Choosing moments to bound the energy of an 11-site piece of the triangular lattice in the extended Hubbard model

The sites, with one orbital each, lie on a triangular grid:

 1   2   3
   4   5   6   7
     8   9  10
          11

The 20 nearest-neighbour bonds are 1–2–3, 4–5–6–7, 8–9–10–11, 1–4, 2–4, 2–5, 3–5, 3–6, 4–8, 5–8, 5–9, 6–9, 6–10, 7–10 and 9–11. The Hamiltonian is H = −t Σ hᵢⱼ + U Σ nᵢ↑nᵢ↓ + V Σ (nᵢ − 1)(nⱼ − 1), where hᵢⱼ = Σσ (c†ᵢσ cⱼσ + h.c.) hops along a bond. Here t = 1, U = 6 and V = 3 on the bonds, so energies are in units of t.

E₀ is the lowest energy of this finite lattice model with 10 electrons. Which of 10 families of constraints raise a lower bound on it most?

Bounds are rounded outwards (lower ones down, upper ones up), and in the table of candidates, shares between 1.5% and 2% are rounded down. Unless stated otherwise, gaps and percentages come from the printed numbers.

The one-electron levels are −4.070, −2.542, −1.194, −0.847, −0.295, 0.747, 1.269, 1.295, 1.444, 2 and 2.194, so 10 free electrons close a shell below a gap of 1.042, at a total of −17.90. With the interaction, the best determinant found, which breaks spin symmetry with |n↑ − n↓| up to 0.55, gives E₀ ≤ −10.636, and a Lanczos vector of spin 0 over 213,444 determinants gives E₀ ≤ −12.802. Their difference, 2.166, serves as the correlation energy.

A ground state makes the matrix ⟨A†B⟩ positive semidefinite for A, B in any list of operators, and has ⟨A†(Σnᵢ − 10)⟩ = 0, so the least ⟨H⟩ under these conditions is a lower bound. The first list has 1, cᵢσ, nᵢ, nᵢ↑nᵢ↓, cᵢ↑cᵢ↓, the spins Sᵢ and their adjoints. Averaging over spin rotations and the symmetry (2↔4, 3↔8, 6↔9, 7↔11) leaves 227 unknown moments, and the bound is −21.334. No state has the optimal moments found. They make site 6 empty, single and double with probabilities p₀ = 0.530, p₁ = 0.000 and p₂ = 0.470, for which Cauchy–Schwarz limits √(⟨h₃₆⟩² + ⟨h₅₆⟩² + ⟨h₆₇⟩² + ⟨h₆₉⟩² + ⟨h₆,₁₀⟩²) to √(8p₁)(√p₀ + √p₂) = 0.00, yet they have √(0.831² + 0.716² + 1.303² + 0.158² + 0.810²) = 1.89.

At site 3 the equations of motion are
  [c₃↑, H] = −c₂↑ − c₅↑ − c₆↑ + 6n₃↓c₃↑ + φc₃↑,
  [n₃↓c₃↑, H] = 6n₃↓c₃↑ + φn₃↓c₃↑ − (n₃↓c₂↑ − S⁻₃c₂↓ + c†₂↓c₃↑c₃↓) − (n₃↓c₅↑ − S⁻₃c₅↓ + c†₅↓c₃↑c₃↓) − (n₃↓c₆↑ − S⁻₃c₆↓ + c†₆↓c₃↑c₃↓),
where φ = 3(n₂ − 1) + 3(n₅ − 1) + 3(n₆ − 1) is the potential of the other sites.
They suggest some of these 10 candidates, each taken together with adjoints, spin-rotated images and i ↔ j:
- Hubbard operators: nᵢ↓cᵢ↑ on the 11 sites
- bond hops: c†ᵢσ cⱼσ′ on the 20 bonds
- bond pairs: cᵢσ cⱼσ′ on the 20 bonds
- spin-dressed electrons: Sᶻᵢcⱼ↑ + S⁻ᵢcⱼ↓ on the 20 bonds
- charge-dressed electrons: nᵢcⱼ↑ on the 20 bonds
- pair-dressed holes: c†ⱼ↓cᵢ↑cᵢ↓ on the 20 bonds
- spin twists: Sᵢ×Sⱼ on the 20 bonds
- assisted hops: Σσ (nᵢ,−σ − ½)c†ᵢσ cⱼσ on the 20 bonds
- two-site density matrices: ρ ⪰ 0 on the 20 bonds
- three-site density matrices: ρ ⪰ 0 on the 42 connected triples

Each round tries every candidate left. The table gives the share of the remaining gap that it closes, and the best is kept. A row ends when its family is kept, and too large means over 3500 moments. Nothing tried in round 6 reaches 2%, so we stop there. Figures for sets whose bounds aren't printed use unrounded values.

candidate | round 1 | round 2 | round 3 | round 4 | round 5 | round 6
Hubbard operators | 15% | 0.1% | 0.1% | 0.4% | 10% | too large
bond hops | 73%
bond pairs | 13% | 13%
spin-dressed electrons | 1.5% | 1% | 2% | 2% | 12%
charge-dressed electrons | 47% | 4% | 3% | 3%
pair-dressed holes | 1% | 1% | 1% | 1% | 2% | too large
spin twists | 0% | <0.1% | <0.1% | 1% | 1% | too large
assisted hops | 8% | 8% | 4% | too large | too large | too large
two-site density matrices | 9% | 1% | 0.1% | 0% | 0% | 0%
three-site density matrices | 41% | 10% | 5%

round | added | moments | largest block | seconds for the kept set | E₀ ≥ | gap/correlation energy
1 | bond hops | 848 | 34 | 0.9 | −15.081 | 105%
2 | bond pairs | 1036 | 34 | 1.2 | −14.777 | 91%
3 | three-site density matrices | 2313 | 34 | 8.2 | −14.675 | 86%
4 | charge-dressed electrons | 2650 | 34 | 9.9 | −14.623 | 84%
5 | spin-dressed electrons | 3489 | 47 | 21 | −14.401 | 74%

The spin-dressed electrons work together with the charge-dressed electrons: they raise the bound by 0.040 in round 4, but by 0.222 in round 5. Once the bond hops are in, the gain from charge-dressed electrons falls from 3.992 to 0.082. Leaving one family out of the final set multiplies its gap by 1.64 (bond hops), 1.05 (bond pairs), 1.05 (three-site density matrices), 1.15 (charge-dressed electrons) and 1.14 (spin-dressed electrons).

Here are some uncertified moments of the optima found, beside the symmetry-averaged trial state's. Some spin correlations are left out.

moment | round 1 | round 2 | round 5 | trial state
⟨n₁⟩ | 0.862 | 0.858 | 0.847 | 0.813
⟨n₂⟩ | 0.946 | 0.950 | 0.959 | 0.979
⟨n₃⟩ | 0.888 | 0.878 | 0.872 | 0.889
⟨n₅⟩ | 0.875 | 0.869 | 0.886 | 0.858
⟨n₆⟩ | 0.974 | 0.976 | 0.974 | 0.964
⟨n₇⟩ | 0.876 | 0.897 | 0.884 | 0.907
⟨n₁₀⟩ | 0.894 | 0.872 | 0.889 | 0.850
⟨n₁↑n₁↓⟩ | 0.066 | 0.070 | 0.074 | 0.085
⟨n₂↑n₂↓⟩ | 0.197 | 0.189 | 0.193 | 0.196
⟨n₃↑n₃↓⟩ | 0.159 | 0.146 | 0.145 | 0.141
⟨n₅↑n₅↓⟩ | 0.149 | 0.153 | 0.158 | 0.165
⟨n₆↑n₆↓⟩ | 0.281 | 0.262 | 0.242 | 0.214
⟨n₇↑n₇↓⟩ | 0.091 | 0.091 | 0.097 | 0.113
⟨n₁₀↑n₁₀↓⟩ | 0.105 | 0.104 | 0.128 | 0.135
⟨h₁₂⟩ | 0.965 | 0.982 | 0.972 | 1.093
⟨h₂₃⟩ | 0.884 | 0.911 | 0.944 | 1.022
⟨h₂₄⟩ | 0.661 | 0.651 | 0.612 | 0.502
⟨h₂₅⟩ | 0.588 | 0.524 | 0.517 | 0.409
⟨h₃₅⟩ | 0.839 | 0.861 | 0.832 | 0.886
⟨h₃₆⟩ | 0.822 | 0.800 | 0.808 | 0.757
⟨h₅₆⟩ | 0.683 | 0.703 | 0.664 | 0.676
⟨S₁·S₂⟩ | – | – | −0.179 | −0.197
⟨S₂·S₃⟩ | – | – | −0.147 | −0.169
⟨S₂·S₄⟩ | – | – | −0.008 | 0.011
⟨S₂·S₅⟩ | – | – | −0.020 | −0.006
⟨S₃·S₅⟩ | – | – | −0.105 | −0.107
⟨S₃·S₆⟩ | – | – | −0.085 | −0.084

With the multipliers checked in interval arithmetic, the families kept give −14.401 ≤ E₀ ≤ −12.802. For other values of V, here is the bracket with the first list and Hubbard operators, and the share of it that one more family closes.

V | 0 | 0.75 | 1.5 | 6
E₀ ≤ | −8.950 | −9.545 | −10.312 | −29.183
E₀ ≥ | −10.817 | −12.347 | −14.214 | −41.787
bond hops | 5% | 33% | 48% | 37%
bond pairs | 0% | 0% | <0.1% | 1%
spin-dressed electrons | 52% | 30% | 15% | 2%
charge-dressed electrons | 13% | 40% | 52% | 40%
pair-dressed holes | 2% | 2% | 1% | 2%
spin twists | 0% | 0% | 0% | 0%
assisted hops | 1% | 2% | 1% | 4%
two-site density matrices | <0.1% | 5% | 3% | 0.1%
three-site density matrices | 18% | 33% | 37% | 57%